Four electrons on a ring with a lattice of two wells

Four electrons (ħ = m = 1) move in the continuum on a ring of circumference 10, with −5 ≤ x ≤ 5, in the potential v(x) = −0.2 cos(πx/2.5). They have the softened Coulomb repulsion w(r) = 1/√(r² + 0.25) along the chord r = (10/π)|sin(πΔx/10)|. E is the lowest singlet without flux. What does a flux Φ of half a quantum do?

Bounds, including those on w and one-electron levels, are rounded outwards (lower ones down, upper ones up). Gaps come from the printed numbers.

The lowest one-electron levels are:
Φ | orbital | free wavenumber | energy to first order in v | certified at least
0 | 1 | 0 | 0 + 0 | −0.025
0 | 2, 3 | ±(1/5)π | 0.197 + 0 ± 0.100 | 0.091, 0.290
0 | 4, 5 | ±(2/5)π | 0.790 + 0 ± 0 | 0.785, 0.809
0 | 6, 7 | ±(3/5)π | 1.777 + 0 ± 0 | 1.779, 1.780
½ | 1, 2 | ±(1/10)π | 0.049 + 0 ± 0 | 0.017, 0.017
½ | 3, 4 | ±(3/10)π | 0.444 + 0 ± 0 | 0.462, 0.462
Dropping w gives E ≥ −2 × 0.025 + 2 × 0.091 = 0.132, and w ≥ w(10/π) ≥ 0.310 for each of six pairs raises that to 1.992.

A preliminary trial state gives E ≤ 3.37. Bazley's inequality w ≥ P[P(w + c)⁻¹P]⁻¹P − c holds for any projection P and shift c > 0. If P keeps the orbital products with energy under the cutoff 3.37 + 6c, all others stay at or above 3.37, and a finite matrix gives the bound. Projected singly, the pairs in the orbitals (1,1,2,2), even or odd under exchange, would trade means for harmonic means:
pair | number | ⟨w⟩ | 1/⟨1/(w + 0.3)⟩ − 0.3
(1,1) even | 1 | 0.662 | 0.517
(1,2) odd | 3 | 0.684 − 0.322 ≈ 0.362 | 0.353
(1,2) even | 1 | 0.684 + 0.322 ≈ 1.006 | 0.822
(2,2) even | 1 | 0.736 | 0.544
First order is about 0.132 + 0.662 + 3 × 0.362 + 1.006 + 0.736 ≈ 3.622. The cutoff 5.17 keeps 278 singlets and gives 3.339. The best trial state's main configurations in the first eight orbitals have these uncertified weights.
orbitals | energy | in that matrix's lowest state | in the best trial state
(1,1,2,2) | −2 × 0.025 + 2 × 0.091 = 0.132 | 0.7942 | 0.7845
(2,2,3,3) | 2 × 0.091 + 2 × 0.290 = 0.762 | 0.0659 | 0.0664
(1,2,3,4) | −0.025 + 0.091 + 0.290 + 0.785 = 1.141 | 0.0526 | 0.0540
(1,2,2,5) | −0.025 + 2 × 0.091 + 0.809 = 0.966 | 0.0294 | 0.0309
(1,1,4,4) | −2 × 0.025 + 2 × 0.785 = 1.520 | 0.0107 | 0.0114
(1,1,2,6) | −2 × 0.025 + 0.091 + 1.779 = 1.820 | 0.0099 | 0.0108
(1,1,5,5) | −2 × 0.025 + 2 × 0.809 = 1.568 | 0.0075 | 0.0081
all others | – | 0.0298 | 0.0339

Rayleigh–Ritz gives upper bounds, and gaps are relative to w's effect, 3.22.
c | cutoff | states | lower | upper | gap | time
0.3 | 5.17 | 278 | 3.339 | 3.353 | 0.43% | 0.15 s
1 | 9.37 | 927 | 3.3475 | 3.3510 | 0.11% | 0.80 s
At the fixed cutoff 5.17, c = 0.015 gives 3.335, c = 0.15 gives 3.337, c = 0.3 gives 3.339 and c = 0.33 gives only the omitted states' 5.17 − 6 × 0.33 = 3.19. Altogether 3.3475 ≤ E ≤ 3.3510.

The same method encloses the other states.
state | bound without w | main orbitals and weight | lower | upper | minus E
lowest triplet at Φ = 0 | 0.331 | (1,1,2,3), 85% | 3.3603 | 3.3631 | [0.0093, 0.0156]
lowest quintet at Φ = 0 | 1.141 | (1,2,3,4), 99% | 3.82946 | 3.82991 | [0.47846, 0.48241]
lowest singlet at Φ = ½ | 0.068 | degenerate | 3.2354 | 3.2368 | [−0.1156, −0.1107]
lowest triplet at Φ = ½ | 0.513 | degenerate | 3.4880 | 3.4911 | [0.1370, 0.1436]
lowest quintet at Φ = ½ | 0.958 | degenerate | 3.64371 | 3.64415 | [0.29271, 0.29665]
The flux lowers the ground state by between 0.1107 and 0.1156. The ground state is a singlet at both fluxes.

Other repulsions give:
w | ground state at Φ = 0 | at Φ = ½ | shift
0.1/√(r² + 0.25) | singlet [0.47914, 0.47956] | singlet [0.40909, 0.40951] | [−0.07047, −0.06963]
0.25/√(r² + 0.25) | singlet [0.9860, 0.9875] | singlet [0.9067, 0.9080] | [−0.0808, −0.0780]
0.5/√(r² + 0.25) | singlet [1.8025, 1.8060] | singlet [1.7089, 1.7120] | [−0.0971, −0.0905]
1.5/√(r² + 0.25) | triplet [4.7657, 4.7738] | singlet [4.6783, 4.6835] | [−0.0955, −0.0822]